Cutting a 2×8 ladder into fragments: lower bounds in the Hubbard model

The 16 sites have one orbital each, and the 22 bonds are 1–2–…–8, 9–10–…–16, 1–9, 2–10, 3–11, 4–12, 5–13, 6–14, 7–15 and 8–16. The Hamiltonian is H = −t Σ hᵢⱼ + U Σ nᵢ↑nᵢ↓, where hᵢⱼ = Σσ (c†ᵢσ cⱼσ + h.c.) hops along a bond. Here t = 1 and U = 6, so energies are in units of t.

We bound E₀, the lowest energy of this finite lattice model with 16 electrons, using interacting pieces of at most six sites.

Bounds are rounded outwards (lower ones down, upper ones up, after a tiny safety margin that can shift even round values), unless marked “about”. Gaps and percentages come from the printed numbers.

From above, the best determinant found, which breaks spin symmetry with |n↑ − n↓| up to 0.90, gives −6.773 and a matrix-product state of bond dimension 200 gives E₀ ≤ −8.069, with a hopping energy of −14.1. For a lower bound, put xᵢ = nᵢ − 1 and qᵢ = xᵢ²/2. Since Σxᵢ = 0, the on-site terms equal 6Σqᵢ. If H is cut into pieces, E₀ is at least the sum of their lowest eigenvalues, each taken over all electron numbers N and spins S (Anderson's bound).

Start with the stars (a site and its neighbours). Each term is shared equally among those of the 16 pieces that contain it. Like pieces share a row.

piece | how many | N, S | energy ≥
−(1/2)(h₁₂ + h₂₃ + h₂,₁₀) + 2q₁ + (3/2)(q₂ + q₃ + q₁₀) | 4 | 4, 1 | −0.9391
−(1/2)(h₁₂ + h₁₉) + 2(q₁ + q₉) + (3/2)q₂ | 4 | 3, 1/2 | −0.6500
−(1/2)(h₂₃ + h₃₄ + h₃,₁₁) + (3/2)(q₂ + q₃ + q₄ + q₁₁) | 8 | 4, 1 | −0.9691

So E₀ ≥ −4×0.9391 − 4×0.6500 − 8×0.9691 = −14.1092. The pieces' ground states disagree: ⟨h₁₂⟩ is 0.88 in {1, 2, 3, 10} but 1.17 in {1, 2, 9} (the symmetry-averaged trial state has 0.67), and ⟨q₃⟩ is 0.067 in {3, 4, 5, 12} but 0.152 in {2, 3, 4, 11} (the trial state has 0.068). Moving a little of a term to the piece where it contributes the higher energy raises the sum.

The next table tunes the shares, then adds a free-electron piece that spans the whole graph (its minimum is −Σ|one-electron levels|), and then lets overlapping pieces trade terms Sᵢ·Sⱼ, xᵢxⱼ and longer hops that cancel in the sum. A piece that lies inside a larger one is dropped.

pieces | how many | sites in each | equal | tuned | free piece | trades | gap/hopping energy | seconds
bonds | 22 | 2 | −26.22 | −26.12 | −18.17 | −18.17 | 72% | 0.7
stars | 16 | 3–4 | −14.11 | −11.44 | −11.44 | −11.36 | 23% | 0.8
connected triples | 40 | 3 | −16.80 | −15.03 | −14.29 | −14.29 | 44% | 2.1
squares | 7 | 4 | −13.65 | −13.46 | −13.26 | −13.24 | 37% | 0.6
connected sets of four | 65 | 4 | −15.61 | −10.89 | −10.89 | −10.33 | 16% | 9.6
fused squares (joined in pairs where they share a bond) | 6 | 6 | −10.42 | −9.25 | −9.25 | −9.15 | 7.7% | 7.2
bonds with all their neighbours | 16 | 6 | −11.77 | −9.25 | −9.25 | −9.08 | 7.2% | 33

For the bonds with all their neighbours, the three steps remove 68%, 0% and 5% of the equal shares' gap. Without the free piece, the tuned bonds do worse than simply dropping U, which gives about −21.65.

Here is a whole certificate on the bonds with all their neighbours, with the shares from the column “tuned” rounded. Copies are images under the symmetries of H. A piece's slack is its mean in the symmetry-averaged trial state less its bound.

piece | copies | N, S | energy ≥ | slack
0.01(q₂ + q₃) | 4 | 2, 0 or 2, 1 | −0.001 | 0.002
−(h₁₂ + h₁₉ + h₉,₁₀) − 0.45(h₂₃ + h₁₀,₁₁) − 0.87h₂,₁₀ − 0.03h₃,₁₁ + 6(q₁ + q₉) + 5.1(q₂ + q₁₀) − 0.19(q₃ + q₁₁) | 2 | 6, 0 | −1.993 | 0.080
−0.07(h₂₃ + h₃,₁₁) − 0.16h₃₄ − 0.06(h₄₅ + h₄,₁₂) − 0.02h₁₁,₁₂ + 0.07(q₂ + q₁₂) + 0.91q₃ + 0.77q₄ + 0.02q₅ + 0.11q₁₁ | 4 | 6, 0 | −0.187 | 0.041
−0.48(h₂₃ + h₁₀,₁₁) − 0.13h₂,₁₀ − 0.44(h₃₄ + h₁₁,₁₂) − 0.75h₃,₁₁ − 0.1h₄,₁₂ + 0.82(q₂ + q₁₀) + 4.71(q₃ + q₁₁) + 0.42(q₄ + q₁₂) | 2 | 6, 0 | −1.193 | 0.227
−0.08(h₃₄ + h₄,₁₂ + h₅₆ + h₅,₁₃) − 0.19h₄₅ − 0.03h₁₂,₁₃ + 0.04(q₃ + q₆) + 0.96(q₄ + q₅) + 0.12(q₁₂ + q₁₃) | 2 | 6, 0 | −0.242 | 0.052
−0.3(h₃₄ + h₁₁,₁₂) − 0.08h₃,₁₁ − 0.33(h₄₅ + h₁₂,₁₃) − 0.51h₄,₁₂ − 0.11h₅,₁₃ + 0.41(q₃ + q₁₁) + 3.13(q₄ + q₁₂) + 0.51(q₅ + q₁₃) | 2 | 6, 0 | −0.836 | 0.159

So E₀ ≥ −4×0.001 − 2×1.993 − 4×0.187 − 2×1.193 − 2×0.242 − 2×0.836 = −9.280. The slacks of all copies add up to 1.208, which is this certificate's gap up to rounding, and 38% of that lies in the piece on {2, 3, 4, 10, 11, 12} and its image. The best entry in the table of all the cuts gives −9.08 ≤ E₀ ≤ −8.069.